Bottom of the lowest band, from local energies, in an oblique lattice with plane group p1

A particle in the infinite continuum has H = −∇² + V, where

V = −C₁ − 0.8 C₂ − 0.5 C₃
C₁ = sin x
C₂ = cos y
C₃ = cos(x + y)

The coordinates are the phases bᵢ·r of the cell's reciprocal basis, so ∇² = ∂x² + 0.5∂x∂y + 1.5∂y², with energies in units of ħ²b₁²/2m. Reciprocal vectors G = (h, j) have integer entries, and |G|² = h² + 0.5hj + 1.5j². Bound the least energy E₀, which is measured from V's mean.

Bounds are rounded outwards (lower ones down, upper ones up). Percentages come from the printed numbers.

Term by term V ≥ −(1×1 + 0.8×1 + 0.5×1) = −2.3, and subdividing the cell proves V ≥ v = −2.02. To improve on E₀ ≥ −2.02, write H = (∇ + ∇S)†·(∇ + ∇S) + ε, with S real and periodic. Here ε = V + ∇²S − |∇S|² is the local energy of exp(−S). The first term is nonnegative and annihilates exp(−S), so min ε ≤ E₀ ≤ max ε (Barta).

Build S from C₁, C₂ and C₃. Each symmetrized wave C below has −∇²C = tC, so its coefficient in ∇Cᵢ·∇Cⱼ is that in CᵢCⱼ times (tᵢ + tⱼ − t)/2.

wave | t | size at most
C₁ | 1 | 1
C₂ | 1.5 | 1
C₃ | 3 | 1
C₄ = cos x | 1 | 1
C₅ = sin y | 1.5 | 1
C₆ = sin(x − y) | 2 | 1
C₇ = sin(x + y) | 3 | 1
C₈ = cos 2x | 4 | 1
C₉ = cos 2y | 6 | 1
C₁₀ = sin(2x + y) | 6.5 | 1
C₁₁ = cos(x + 2y) | 8 | 1
C₁₂ = cos(2x + 2y) | 12 | 1

C₁² = 1/2 − (1/2) C₈, so |∇C₁|² = 1/2 + (1/2) C₈
C₁C₂ = (1/2) C₆ + (1/2) C₇, so ∇C₁·∇C₂ = (1/8) C₆ − (1/8) C₇
C₁C₃ = −(1/2) C₅ + (1/2) C₁₀, so ∇C₁·∇C₃ = −(5/8) C₅ − (5/8) C₁₀
C₂² = 1/2 + (1/2) C₉, so |∇C₂|² = 3/4 − (3/4) C₉
C₂C₃ = (1/2) C₄ + (1/2) C₁₁, so ∇C₂·∇C₃ = (7/8) C₄ − (7/8) C₁₁
C₃² = 1/2 + (1/2) C₁₂, so |∇C₃|² = 3/2 − (3/2) C₁₂

For S = s₁C₁ + s₂C₂ + s₃C₃, ε has mean −0.5 s₁² − 0.75 s₂² − 1.5 s₃², and its terms include C₁ times −1 − s₁, C₂ times −0.8 − 1.5 s₂ and C₃ times −0.5 − 3 s₃.

The coefficients −1, −8/15 and −1/6 would make ∇²S cancel V. Tuned for a term-by-term estimate, S = −0.23 C₁ − 0.27 C₂ − 0.16 C₃ gives
ε = −0.119525 − 0.77 C₁ − 0.395 C₂ − 0.02 C₃ − 0.0756 C₄ + 0.046 C₅ − 0.015525 C₆ + 0.015525 C₇ − 0.02645 C₈ + 0.054675 C₉ + 0.046 C₁₀ + 0.0756 C₁₁ + 0.0384 C₁₂.
The waves add up to at most 1.5788 in size, so E₀ ≥ −1.699.

Tuned for the true minimum, S = −0.46 C₁ − 0.29 C₂ − 0.14 C₃ gives
ε = −0.198275 − 0.54 C₁ − 0.365 C₂ − 0.08 C₃ − 0.07105 C₄ + 0.0805 C₅ − 0.03335 C₆ + 0.03335 C₇ − 0.1058 C₈ + 0.063075 C₉ + 0.0805 C₁₀ + 0.07105 C₁₁ + 0.0294 C₁₂.
At (π/2, 0), ε ≈ −0.964, and subdivision proves −0.981 ≤ ε ≤ 0.92 everywhere.

Since min ε is concave in S, it can be maximized numerically, and then proved by subdivision. The listed waves join S in order of their terms' sizes in the last ε above. The shortfall is measured from the upper end of −0.6224 ≤ E₀ ≤ −0.6223, which Ritz's method and a Schur complement give in 415 fully symmetric functions (the ground state is positive, so it has that symmetry).

waves in S | rounded coefficients of C₁, C₂, C₃ | E₀ ≥ | relative shortfall | time
C₁, C₂ and C₃ | −0.46, −0.29, −0.14 | −0.980 | 57% | 53 ms
+ C₅, C₈ | −0.70, −0.37, −0.077 | −0.842 | 35% | 51 ms
+ C₄, C₁₀, C₁₁ | −0.69, −0.38, −0.100 | −0.764 | 23% | 60 ms
+ C₆, C₇, C₉, C₁₂ | −0.65, −0.39, −0.14 | −0.719 | 16% | 0.1 s
+ 12 more from the previous row's ε | −0.71, −0.42, −0.14 | −0.674 | 8.3% | 0.2 s
+ 24 more from the previous row's ε | −0.74, −0.43, −0.14 | −0.650 | 4.5% | 0.6 s

Add one wave to C₁, C₂ and C₃ and optimize again, for six of the nine others. C₄ with a rounded coefficient of −0.10 gives E₀ ≥ −0.920 (removing 17% of the shortfall), C₅ with 0.088 gives −0.913 (19%), C₈ with −0.044 gives −0.928 (15%), C₉ with 0.026 gives −0.932 (13%), C₁₀ with 0.026 gives −0.911 (19%) and C₁₁ with 0.019 gives −0.920 (17%).

Second-order perturbation theory gives −1²×(1/2)/1 − 0.8²×(1/2)/1.5 − 0.5²×(1/2)/3 ≈ −0.7550, which is provably too low, by about 21% of |E₀|.